A donor in a square quantum well in a strong magnetic field

A unit charge sits at the origin, and the electron is kept to −0.25 < z < 0.25 by hard walls, with no image forces. In effective atomic units the nonrelativistic electron has H = ½(p + A)² − 500 − 1/r, with A = 500(−y, x, 0), so B = 1000, and the lowest Landau level is at 0. In the 3D continuum, enclose E, the lowest level with L_z = −3.

Bounds, including those on constants and percentages, are rounded outwards (lower ones down, upper ones up), as are the least and greatest depths. Gaps and percentages come from the printed numbers.

Binding is measured from the empty well's lowest level, 2π² ≈ 19.739209.

The Landau level n costs 1000n. Let Vₙ(z) be the attraction's element between levels 0 and n. A unit charge at the origin has V₀ = √500·[(15 − 18ζ² + 12ζ⁴ − 8ζ⁶)g + 30ζ − 16ζ³ + 8ζ⁵]/48, with ζ = √500·|z| and g = √π exp(ζ²) erfc ζ. That peaks at (5/16)√(500π) ≤ 12.39, where (Vₙ/V₀)² = 1/16, 9/640 and 5/1024 for n = 1, 2, 3, and falls as 1/|z| − 0.004/|z|³. On n ≥ 1, a computed matrix norm gives 1/r ≤ 0.43n√B, so the attraction and E use at most 0.43/√1000 + 19.740/1000 ≤ 0.034 of those levels' cost. Completing the square on them puts E between the lowest levels of the 1D wells V₀ and
  W = V₀ + Y/0.966,  Y = Σ Vₙχₙ over all n ≥ 1.
Freezing z gives χₙ = Vₙ/(1000n), and Schur's test allows the smoothed χₙ = (1000n + ½p_z²)⁻¹Vₙ, taken on the whole line. The table's Y is summed from unrounded Vₙ.
z | axial attraction | V₀ | V₁ | V₂ | frozen Y | smoothed Y
0 | ∞ | 12.4 | 3.10 | 1.5 | 0.011 | 0.0095
0.0225 | 44.4 | 11.8 | 2.70 | 1.2 | 0.0082 | 0.0074
0.045 | 22.2 | 10.6 | 1.97 | 0.71 | 0.0042 | 0.0042
0.09 | 11.1 | 8.05 | 0.913 | 0.21 | 8.6e-4 | 9.7e-4
0.18 | 5.56 | 4.99 | 0.234 | 0.024 | 5.5e-5 | 6.2e-5

The nodes of u″ = −q²u, q² = 2(depth + ε), count the levels below ε. Take ε = 10.19 with the frozen W's greatest depth in each step, and ε = 10.98 with V₀'s least. Start from u′(0) = 0, by symmetry, and carry q and u′/u unrounded.
z | greatest | q | final u′/u | least | q | final u′/u
0 to 0.02 | 12.4 | 6.72 | −0.909 | 11.9 | 6.76 | −0.921
0.02 to 0.032 | 12 | 6.66 | −1.46 | 11.3 | 6.68 | −1.47
0.032 to 0.044 | 11.4 | 6.57 | −2.01 | 10.6 | 6.57 | −2.03
0.044 to 0.056 | 10.7 | 6.46 | −2.58 | 9.91 | 6.46 | −2.59
0.056 to 0.069 | 9.93 | 6.34 | −3.21 | 9.15 | 6.35 | −3.23
0.069 to 0.08 | 9.17 | 6.22 | −3.77 | 8.55 | 6.25 | −3.79
0.08 to 0.1 | 8.57 | 6.13 | −4.90 | 7.56 | 6.09 | −4.91
0.1 to 0.12 | 7.59 | 5.96 | −6.22 | 6.74 | 5.95 | −6.24
0.12 to 0.14 | 6.77 | 5.82 | −7.89 | 6.05 | 5.84 | −7.92
0.14 to 0.17 | 6.08 | 5.70 | −11.7 | 5.21 | 5.69 | −11.7
0.17 to 0.25 | 5.23 | 5.55 | −52200 | 3.77 | 5.43 | 74500 (after a node)
With 0 and 1 nodes in z > 0, 10.19 ≤ E ≤ 10.98.

With fine steps, and χ₁ to χ_N smoothed and used in the trial f(z)(|0⟩ + Σχₙ|n⟩):
N | lower | upper | gap/binding | seconds
0 | 10.5524 | 10.5566 | 0.046% | 0.2
1 | 10.55267 | 10.55346 | 0.0086% | 0.2
3 | 10.55269 | 10.55314 | 0.0049% | 0.2
10 | 10.55269 | 10.55312 | 0.0047% | 0.2
40 | 10.55269 | 10.55312 | 0.0047% | 0.2
Relative gaps use the electron's binding energy at the best upper bound, 9.186089. The adiabatic approximation, which keeps V₀ alone, has its level between 10.55626 and 10.55652. So the fine steps account for a gap of at most 0.0029%, and that approximation misses between 0.034% and 0.042% of the binding.

The adiabatic state has ⟨V₀⟩ ≈ 9.22 and √⟨z²⟩ ≈ 0.0889 (uncertified), and rms distance from the axis √(8/1000) ≈ 0.0894.

Varying the lower wall's z at fixed width:
lower wall's z | lower | upper
0 | 15.49147 | 15.49180
−0.0625 | 14.10884 | 14.10924
−0.125 | 12.42681 | 12.42723
−0.1875 | 11.06477 | 11.06519
−0.25 | 10.55269 | 10.55312